Order of two Bloch levels at Γ in a body-centred cubic lattice with space group Ia3̄d

A particle in the infinite continuum has H = −∇² + V, with

V = −2 C₁ − 0.6 C₂
C₁ = sin 3x sin 2y cos z − cos 3x sin y sin 2z + cyclic
C₂ = cos 4x + cos 4y + cos 4z

Lengths are in units of a/2π and energies of (2πħ/a)²/2m, for a cube of side a. Reciprocal vectors G = (h, j, l) have integer entries with h + j + l even, and |G|² = h² + j² + l².

At Bloch vector k = (0, 0, 0), sector A is odd under (x, y, z) → (−z + π/2, y + π/2, −x + 3π/2), (−x, y, z + π) and (x + π/2, z + π/2, y + π/2). Sector B is even under (−x, y, z + π), and odd under (x, y + π, −z) and (−y + 3π/2, −x + π/2, z + π/2). Bound their lowest levels, E_A and E_B, and Δ = E_B − E_A. “+ cyclic” adds the two images, under x → y → z → x, of all the terms before it in its sum.

Bounds are rounded outwards (lower ones down, upper ones up), and each term in a sum's upper bound is rounded up. Percentages, and bounds on Δ for this V, come from the printed numbers.

Term by term V ≥ −(2×6 + 0.6×3) = −13.8, and subdividing the cell proves V ≥ v = −4.61.

Sector A has symmetrized waves of kinetic energy 2, 10, 12, …, of which eight are needed.

function | kinetic energy t | mean square
f₁ = sin(x + y) + sin(x − y) + cyclic | 2 | 3
f₂ = sin 3x cos y − cos 3x sin z + cyclic | 10 | 3/2
f₃ = sin 2x sin 2y sin 2z | 12 | 1/8
f₄ = cos 3x cos 2y sin z + sin 3x cos y cos 2z + cyclic | 14 | 3/4
f₅ = cos 4x sin y cos z + cyclic | 18 | 3/8
f₆ = sin(3x + 3y) + sin(3x − 3y) + cyclic | 18 | 3
f₇ = sin 5x cos y + cos 5x sin z + cyclic | 26 | 3/2
f₈ = cos 4x sin 3y cos z − cos 4x sin y cos 3z + cyclic | 26 | 3/4

C₁f₁ = (1/2) f₂ + 3 f₃ + f₄ − f₅ − (1/2) f₆ − (1/2) f₈
C₂f₁ = −f₂ + 2 f₅ + f₇
Vf₁ = −0.4 f₂ − 6 f₃ − 2 f₄ + 0.8 f₅ + f₆ − 0.6 f₇ + f₈

So f₁ has energy θ = 2, and squared couplings (after normalization) w₂ = 0.4²/2 = 0.08, w₃ = 6²/24 = 1.5, w₄ = 2²/4 = 1, w₅ = 0.8²/8 = 0.08, w₆ = 1² = 1, w₇ = 0.6²/2 = 0.18 and w₈ = 1²/4 = 0.25. Orthogonal to f₁, H ≥ t + v ≥ 10 − 4.61 = 5.39. By the Schur complement, any E below 5.39 with Σ w/(t + v − E) ≤ θ − E is a lower bound. At E = 1.48 the sum is 0.08/3.91 + 1.5/5.91 + 1/7.91 + 1.08/11.91 + 0.43/19.91 ≤ 0.021 + 0.254 + 0.127 + 0.091 + 0.022 = 0.515, and θ − E = 0.52, so E_A ≥ 1.48. Temple's inequality, with variance Σw = 4.09 and the second level at least 5.39, gives 2 − 4.09/3.39 ≥ 0.79. V averages 0.9 in f₃, so f₁ + u f₃ has energy (2 − 0.5 u + 0.5375 u²)/(1 + (1/24) u²), and u = 0.54 gives E_A ≤ 1.87.

Sector B starts at t = 2, 4, 6, …, of which 14 are needed.

function | t | mean square
g₁ = cos x sin y | 2 | 1/4
g₂ = sin 2x cos y cos z + sin x sin 2y sin z | 6 | 1/4
g₃ = cos 2x sin 2z − cos 2y sin 2z | 8 | 1/2
g₄ = cos 3x sin y − cos x sin 3y | 10 | 1/2
g₅ = cos 2x cos 2y sin 2z | 12 | 1/8
g₆ = sin 3x sin 2y sin z − sin 2x cos 3y cos z | 14 | 1/4
g₇ = sin 2x cos y cos 3z − sin x sin 2y sin 3z | 14 | 1/4
g₈ = sin 4x cos y cos z − sin x sin 4y sin z | 18 | 1/4
g₉ = cos x sin y cos 4z | 18 | 1/8
g₁₀ = cos 4x sin 2z + cos 4y sin 2z | 20 | 1/2
g₁₁ = sin 3x sin 2y sin 3z + sin 2x cos 3y cos 3z | 22 | 1/4
g₁₂ = cos 4x cos 2y sin 2z − cos 2x cos 4y sin 2z | 24 | 1/4
g₁₃ = cos 5x sin y + cos x sin 5y | 26 | 1/2
g₁₄ = sin 4x cos 3y cos z + sin 3x sin 4y sin z | 26 | 1/4

C₁g₁ = (1/4) g₂ − (1/4) g₃ + (1/2) g₅ + (1/4) g₆ − (1/4) g₇ + (1/4) g₈ − (1/4) g₁₀ + (1/4) g₁₁ + (1/4) g₁₂ − (1/4) g₁₄
C₂g₁ = (1/2) g₄ + g₉ + (1/2) g₁₃
Vg₁ = −0.5 g₂ + 0.5 g₃ − 0.3 g₄ − g₅ − 0.5 g₆ + 0.5 g₇ − 0.5 g₈ − 0.6 g₉ + 0.5 g₁₀ − 0.5 g₁₁ − 0.5 g₁₂ − 0.3 g₁₃ + 0.5 g₁₄

Here θ = 2, and w₂ = 0.5² = 0.25, w₃ = 0.5²×2 = 0.5, w₄ = 0.3²×2 = 0.18, w₅ = 1²/2 = 0.5, w₆ = 0.5² = 0.25, w₇ = 0.5² = 0.25, w₈ = 0.5² = 0.25, w₉ = 0.6²/2 = 0.18, w₁₀ = 0.5²×2 = 0.5, w₁₁ = 0.5² = 0.25, w₁₂ = 0.5² = 0.25, w₁₃ = 0.3²×2 = 0.18 and w₁₄ = 0.5² = 0.25. E must stay below 4 − 4.61 = −0.61. At E = −0.62 the sum is 0.25/2.01 + 0.5/4.01 + 0.18/6.01 + 0.5/8.01 + 0.5/10.01 + 0.43/14.01 + 0.5/16.01 + 0.25/18.01 + 0.25/20.01 + 0.43/22.01 ≤ 0.125 + 0.125 + 0.030 + 0.063 + 0.050 + 0.031 + 0.032 + 0.014 + 0.013 + 0.020 = 0.503, and θ − E = 2.62, so E_B ≥ −0.62. Temple fails, as −0.61 ≤ θ. V averages 0 in g₃, so g₁ + u g₃ has energy (2 + 2 u + 16 u²)/(1 + 2 u²), and u = −0.082 gives E_B ≤ 1.92.

So far −2.49 ≤ Δ ≤ 0.44, which leaves the order open. Now let P project on a sector's n functions of least kinetic energy, listed above or not. Ritz's upper bound ignores the rest. Schur's lower bound keeps the couplings to them, but lowers V to −4.61 among them. Aronszajn's lowers W = V + 4.61 ≥ 0 to WP(PWP)⁻¹PW, and also bounds the second level, which Temple's inequality needs.

sector | n | Ritz (upper) | Schur | Aronszajn | Temple | (upper − best lower)/splitting | time
A | 1 | 2.00 | 1.48 | 1.53 | 0.80 | 1425% | 4 ms
A | 3 | 1.85 | 1.60 | 1.61 | 1.47 | 728% | 4 ms
A | 8 | 1.6873 | 1.6852 | 1.6852 | 1.6776 | 6.4% | 5 ms
A | 19 | 1.685580 | 1.685483 | 1.685484 | 1.684864 | 0.29% | 6 ms
A | 42 | 1.68549200 | 1.68549170 | 1.68549170 | 1.68548804 | 0.00091% | 9 ms
B | 1 | 2.00 | −0.62 | −0.62 | no bound | 7943% | 4 ms
B | 3 | 1.94 | 1.38 | 1.43 | −0.49 | 1546% | 4 ms
B | 9 | 1.75 | 1.62 | 1.62 | 0.77 | 394% | 5 ms
B | 20 | 1.6548 | 1.6521 | 1.6522 | 1.6157 | 7.9% | 6 ms
B | 44 | 1.65283 | 1.65247 | 1.65247 | 1.64478 | 1.1% | 11 ms
B | 99 | 1.65250549 | 1.65250473 | 1.65250474 | 1.65247461 | 0.0023% | 25 ms
B | 218 | 1.65250478 | 1.65250477 | 1.65250476 | 1.65250469 | 3.0×10⁻⁵% | 0.1 s

Hence −0.03298723 ≤ Δ ≤ −0.03298692, and B is lower. The table's percentages take the splitting as 0.032987075. Among all the levels at this k (uncertified), E_B is shared by bands 2 to 4.

First-order perturbation theory gives Δ = 0, missing the splitting. Second order gives 2 − 0.08/8 − 1.5/10 − 1/12 − 1.08/16 − 0.43/24 ≈ 1.6713 for A, which is provably too low, by about 43% of |Δ|. For B it gives 2 − 0.25/4 − 0.5/6 − 0.18/8 − 0.5/10 − 0.5/12 − 0.43/16 − 0.5/18 − 0.25/20 − 0.25/22 − 0.43/24 ≈ 1.6436, which is provably too low, by about 27% of |Δ|.

With λV in place of V, the two unrounded second-order sums predict Δ ≈ −0.02768 λ².

λ | predicted | certified Δ
−1 | −0.0277 | [−0.0192, −0.0191]
0.25 | −0.00173 | [−0.00185, −0.00184]
0.5 | −0.00692 | [−0.00777, −0.00776]
1 | −0.0277 | [−0.0330, −0.0329]
2 | −0.111 | [−0.129, −0.128]
4 | −0.443 | [−0.368, −0.367]